Spin conditions in density-matrix bounds: BeF at 2.4 Å, (9e, 8o)

The bond is stretched from 1.40 to 2.4 Å. H is the Coulomb Hamiltonian of 9 electrons in the 8 natural orbitals of a ²A₁ CASSCF/def2-TZVP solution, with 2 inner orbitals (2 a₁) kept full. This finite model is defined by its integrals in double precision, and its lower bounds say nothing about the continuum.

Orbitals (C2v labels; main atomic weights; outer means beyond the valence shells):
1 (a₁): F 2sσ
2 (b₁), 3 (b₂): F 2pπ
4 (a₁): σ; F 2p 83%, Be 2s 11%
5 (a₁): σ on Be; Be 2s 78%, Be 2p 16%
6 (a₁): partly outer F pσ
7 (b₁), 8 (b₂): outer F pπ

The determinant Φ with occupations |22221000⟩ and unpaired spins up lies at −113.9907 hartree. E is H's lowest doublet eigenvalue, in millihartree (mEh) from there, and −E will be called the correlation energy. How much does each way of imposing the spin tighten the lower bound, and can the bounds order the doublet and the quartet of this H?

Energy bounds are rounded outwards (lower ones down, upper ones up). The gaps and percentages that follow come from the printed numbers.

⟨H⟩ is linear in the one- and two-electron density matrices (the moments), so its minimum under conditions that every state obeys is a lower bound, here certified in interval arithmetic. The minimizing moments are called the optimum. With annihilators a, occupations n = a†a and their total N, ⟨B†B⟩ ≥ 0 for any linear combination B of monomials aa (D), a†a† (Q) or a†a (G). For aaa (T1) or a†aa (T2), the three-electron terms cancel in ⟨B†B + BB†⟩ ≥ 0. T2′ is ⟨B†B + CC†⟩ ≥ 0, where C is of type a†aa and B adds single annihilators to it.

Full CI (616 ²A₁ functions) gives a state Ψ with the leading weights |22221000⟩ 0.960, |22201200⟩ 0.0080, |21211110⟩ 0.0066, |22111101⟩ 0.0066, |21121011⟩ 0.0055, |20221020⟩ 0.0032 and occupations 1.999, 1.979, 1.979, 1.963, 1.002, 0.035, 0.021, 0.021. Ψ proves E ≤ −119.157 and is numerically exact, so a lower bound's gap to that is its own slack. The lowest quartet (⁴A₁, led by |22211100⟩ 0.963, |12221100⟩ 0.012) is at most 506.534 and the lowest sextet (⁶A₁, led by |21211110⟩ 0.488, |22111101⟩ 0.488) is at most 1529.4.

With only ⟨X(N − 9)⟩ = 0, for X = 1 or a†a, every spin is admitted. ⟨X(S_z − 1/2)⟩ = 0 admits every S ≥ 1/2. ⟨S²⟩ = 3/4 can also be put on spin-averaged moments. One can also fix ⟨S²⟩ together with any S_z of the doublet. In the top component, S_z = 1/2, which is Ψ's and has 5 ↑ and 4 ↓ electrons, ⟨S₋S₊⟩ = 3/4 − 1/2×3/2 = 0, so ⟨XS₊⟩ = 0 as well.

Lower bounds on E, with gaps over the correlation energy:
imposed | moments | DQG | DQG+T1 | DQG+T1+T2′ | seconds | ⟨S²⟩ at DQG
no spin | 352 | −127.46 (7.0%) | −122.62 (2.9%) | −119.535 (0.32%) | 0.1/0.3/1.6 | 0.69
S², averaged | 352 | −127.22 (6.8%) | −122.45 (2.8%) | −119.535 (0.32%) | 0.1/0.2/1.5 | 0.75
S_z = 1/2 alone | 876 | −122.75 (3.0%) | −121.76 (2.2%) | −119.465 (0.26%) | 0.6/1.1/7.5 | 0.75
S², S_z = 1/2, S₊ | 876 | −122.69 (3.0%) | −121.75 (2.2%) | −119.463 (0.26%) | 0.5/0.9/7.8 | 0.75

The top component closes 56% of the averaged DQG gap. In a true doublet, the projection theorem gives that component's n↑, n↓ = n/2 ± 2/3 ⟨s·S⟩ for an orbital with occupation n and spin s. At the DQG optima (uncertified):
orbital | n↑, n↓ in Ψ | top component | averaged n | averaged ⟨s·S⟩ | implied n↑, n↓
1 | 1.000, 1.000 | 0.999, 0.999 | 1.998 | 0.000 | 0.999, 0.999
2 | 0.990, 0.990 | 0.989, 0.988 | 1.972 | 0.009 | 0.992, 0.980
3 | 0.990, 0.990 | 0.989, 0.988 | 1.972 | 0.009 | 0.992, 0.980
4 | 0.983, 0.980 | 0.981, 0.978 | 1.952 | 0.011 | 0.983, 0.969
5 | 0.999, 0.004 | 0.998, 0.007 | 1.022 | 0.737 | 1.002, 0.020
6 | 0.019, 0.016 | 0.022, 0.017 | 0.039 | −0.021 | 0.006, 0.034
7 | 0.011, 0.010 | 0.011, 0.011 | 0.023 | 0.002 | 0.013, 0.010
8 | 0.011, 0.010 | 0.011, 0.011 | 0.023 | 0.002 | 0.013, 0.010
No doublet has n₅↑ = 1.002.

Even in the top component, the DQG optimum violates T1, for example on orbitals 4 [σ], 5 [σ on Be] and 6 [partly outer F pσ]. For B = a₆↓a₅↓a₄↓ (braces are anticommutators), {B†, B} = n₄↓n₅↓n₆↓ + (1−n₄↓)(1−n₅↓)(1−n₆↓) = 1 − n₄↓ − n₅↓ − n₆↓ + n₄↓n₅↓ + n₄↓n₆↓ + n₅↓n₆↓ has the mean 0.0004 in Ψ, but −0.0006 in that optimum. Alone, this inequality gives E ≥ −122.66, closing 0.8% of the gap.

There too, the DQG optimum violates T2, for example on orbitals 2, 3 [F 2pπ] and 7, 8 [outer F pπ]. Take B₁ = a†₈↑a₇↓a₃↓ and B₂ = a†₈↑a₈↓a₂↓.
rounded mean of | Ψ | DQG
{B₁†, B₁} = n₃↓n₇↓(1−n₈↑) + (1−n₃↓)(1−n₇↓)n₈↑ = n₈↑ + n₃↓n₇↓ − n₃↓n₈↑ − n₇↓n₈↑ | 0.01071 | 0.01098
{B₂†, B₂} = n₂↓(1−n₈↑)n₈↓ + (1−n₂↓)n₈↑(1−n₈↓) | 0.00729 | 0.00683
{B₁†, B₂} = [(1−n₈↑) + n₈↑]a†₃↓a†₇↓a₈↓a₂↓ = a†₃↓a†₇↓a₈↓a₂↓ | −0.00846 | −0.00896
In the last column the cross term's size exceeds the Cauchy–Schwarz limit √(0.01098×0.00683) = 0.00866. For B = 3B₁ + 4B₂, ⟨B†B + BB†⟩ = 9×0.01098 + 16×0.00683 − 24×0.00896 = −0.00694, against 0.00999 in Ψ. Alone, this 2×2 block gains next to nothing.

With averaged moments, the DQG optimum violates T1, for example on orbitals 4 [σ], 5 [σ on Be] and 6 [partly outer F pσ]. For B = a₆↑a₅↑a₄↑, {B†, B} = n₄↑n₅↑n₆↑ + (1−n₄↑)(1−n₅↑)(1−n₆↑) = 1 − n₄↑ − n₅↑ − n₆↑ + n₄↑n₅↑ + n₄↑n₆↑ + n₅↑n₆↑ has the mean 0.001 in the averaged Ψ, but −0.006 in that optimum.

The quartet is bounded with averaged moments and ⟨S²⟩ = 15/4. With the top component's bounds and the two trial energies, that encloses its height above the doublet.
conditions | quartet ≥ | at least | at most
DQG | 388.6 | 388.6 − (−119.157) = 507.757 | 506.534 − (−122.69) = 629.224
DQG+T1 | 414.4 | 414.4 − (−119.157) = 533.557 | 506.534 − (−121.75) = 628.284
DQG+T1+T2′ | 416.3 | 416.3 − (−119.157) = 535.457 | 506.534 − (−119.463) = 625.997
DQG proves that the doublet is the lower of the two in these orbitals, and the last rung pins the splitting to a width of 90.540, or 14% of the trial energies' difference.